Partition function of an Ising spin glass on the Pappus graph

Spins σ = ±1 on sites a to r have H = −ΣJσσ′ over 27 bonds.
J = 1: ab, ar, bc, bi, cd, cn, de, ef, ep, fg, gh, gl, hi, ho, ij, jq, kl, mn, mr, no, op, pq, qr
J = −1: af, dk, jk, lm
Bound ln Z at kT = 2.

Bounds are rounded outwards (lower ones down, upper ones up), and the gaps between them come from the printed numbers.

As a trial state, keep only the tree ab, ar, bc, bi, cd, cn, dk, ef, ep, fg, hi, ho, ij, jq, lm, mn, op. Correlations multiply along it, with t = tanh(1/2) = 0.4621, so the other bonds' J⟨σσ⟩ are: af via bihope, −t⁷; de via cbihop, t⁷; gh via fepo, t⁵; gl via fepohibcnm, −t¹¹; jk via ibcd, t⁵; kl via dcnm, t⁵; mr via ncba, t⁵; no via cbih, t⁵; pq via ohij, t⁵; qr via jiba, t⁵. Gibbs–Bogoliubov adds (7t⁵ − t¹¹)/T to 18 ln 2 + 17 ln cosh(1/2), so ln Z ≥ 14.592. Retuning the tree's correlations gives 14.620, with bc moving most, to 0.56.

If a random tree contains each bond with probability ρ, then H is the mean of tree models with couplings J/ρ, and convexity bounds ln Z from above. With the two trees
ar, bc, bi, cd, cn, ep, fg, gh, hi, ij, jq, kl, lm, mn, mr, no, pq
ab, af, bc, bi, de, dk, ef, gh, gl, ho, jk, kl, mn, no, op, pq, qr
equally likely, ln Z ≤ 18 ln 2 + 10 ln cosh(1) + 7 ln cosh(1/2) ≤ 17.656. Over all 1,259,712 spanning trees, ρ is the effective resistance: 17/27 on every bond. That gives 17.354.

Any n sites can hold Σρ ≤ n − 1, and within that limit the best ρ evens out |J|/ρ. The densest part is the whole graph, with Σ|J| = 27 for 17 tree bonds. So ln Z ≤ 18 ln 2 + 17 ln cosh(27/34) ≤ 17.354, whatever the signs.

Splitting Z by the relative signs of some spins merges them into one, which feels the sum of their fields. Each line bounds one branch's ln Z with its own best ρ, after any constant ΣJσσ′/T among the merged spins.
a = c: field 2b + d − f + n + r; 17 ln 2 + ln cosh(1) + 15 ln cosh(5/6) ≤ 16.916
a = −c: field −d − f − n + r; 17 ln 2 + 15 ln cosh(4/5) + ln cosh(1/2) ≤ 16.265
a = c = e: field 2b + 2d + n + p + r; 16 ln 2 + 2 ln cosh(1) + 12 ln cosh(5/6) + ln cosh(1/2) ≤ 15.837
a = c = −e: field 2b − 2f + n − p + r; 16 ln 2 + 2 ln cosh(1) + 12 ln cosh(5/6) + ln cosh(1/2) ≤ 15.837
a = −c = e: field −n + p + r; 16 ln 2 + 12 ln cosh(3/4) + 3 ln cosh(1/2) ≤ 14.550
a = −c = −e: field −2d − 2f − n − p + r; 16 ln 2 + 2 ln cosh(1) + 12 ln cosh(5/6) + ln cosh(1/2) ≤ 15.837
a = c = e = q: field 2b + 2d + j + n + 2p + 2r; 15 ln 2 + 4 ln cosh(1) + 9 ln cosh(8/9) + ln cosh(1/2) ≤ 15.420
a = c = e = −q: field 2b + 2d − j + n; 15 ln 2 + 2 ln cosh(1) + 3 ln cosh(5/6) + 6 ln cosh(3/4) + 3 ln cosh(1/2) ≤ 14.115
a = c = −e = q: field 2b − 2f + j + n + 2r; 15 ln 2 + 3 ln cosh(1) + 9 ln cosh(5/6) + 2 ln cosh(1/2) ≤ 14.758
a = c = −e = −q: field 2b − 2f − j + n − 2p; 15 ln 2 + 3 ln cosh(1) + 9 ln cosh(5/6) + 2 ln cosh(1/2) ≤ 14.758
a = −c = e = q: field j − n + 2p + 2r; 15 ln 2 + 2 ln cosh(1) + 3 ln cosh(5/6) + 6 ln cosh(3/4) + 3 ln cosh(1/2) ≤ 14.115
a = −c = e = −q: field −j − n; 15 ln 2 + 9 ln cosh(2/3) + 5 ln cosh(1/2) ≤ 12.866
a = −c = −e = q: field −2d − 2f + j − n + 2r; 15 ln 2 + 3 ln cosh(1) + 9 ln cosh(5/6) + 2 ln cosh(1/2) ≤ 14.758
a = −c = −e = −q: field −2d − 2f − j − n − 2p; 15 ln 2 + 3 ln cosh(1) + 9 ln cosh(5/6) + 2 ln cosh(1/2) ≤ 14.758
The table sums Z over these branches and those of further splits, giving each its own retuned tree for the lower bound. The spins are picked greedily for the upper bound, in an untimed search. Gaps are relative to ln Z − 18 ln 2, which by enumeration is 3.310.
spins merged | ln Z ≥ | ln Z ≤ | gap | time
ac | 14.825 | 17.336 | 76% | 0.2 s
ace | 15.091 | 17.024 | 58% | 0.3 s
aceq | 15.318 | 16.724 | 42% | 0.6 s
aceqi | 15.431 | 16.609 | 36% | 1 s
aceqio | 15.599 | 16.282 | 21% | 1 s
aceqiok | 15.648 | 16.264 | 19% | 3 s
aceqiokg | 15.748 | 15.949 | 6.1% | 3 s

Of 18 rings of 6 bonds, abcdef, abihgf, afepqr, defglk, ghijkl and ghonml are frustrated. Enumeration gives the levels −23 (×4), −21 (×12), −19 (×32), −17 (×160), … and ln Z = 15.787. Bethe's choice ρ = 1 gives 15.720, which the bounds already show to be too low. At other temperatures, without branching, ln Z is bounded as follows.
T | tree ≥ | exact | reweighted ≤
8 | 12.60 | 12.69 | 12.81
4 | 13.00 | 13.31 | 13.79
1 | 24.60 | 24.93 | 28.39
1/2 | 47.40 | 47.44 | 54.73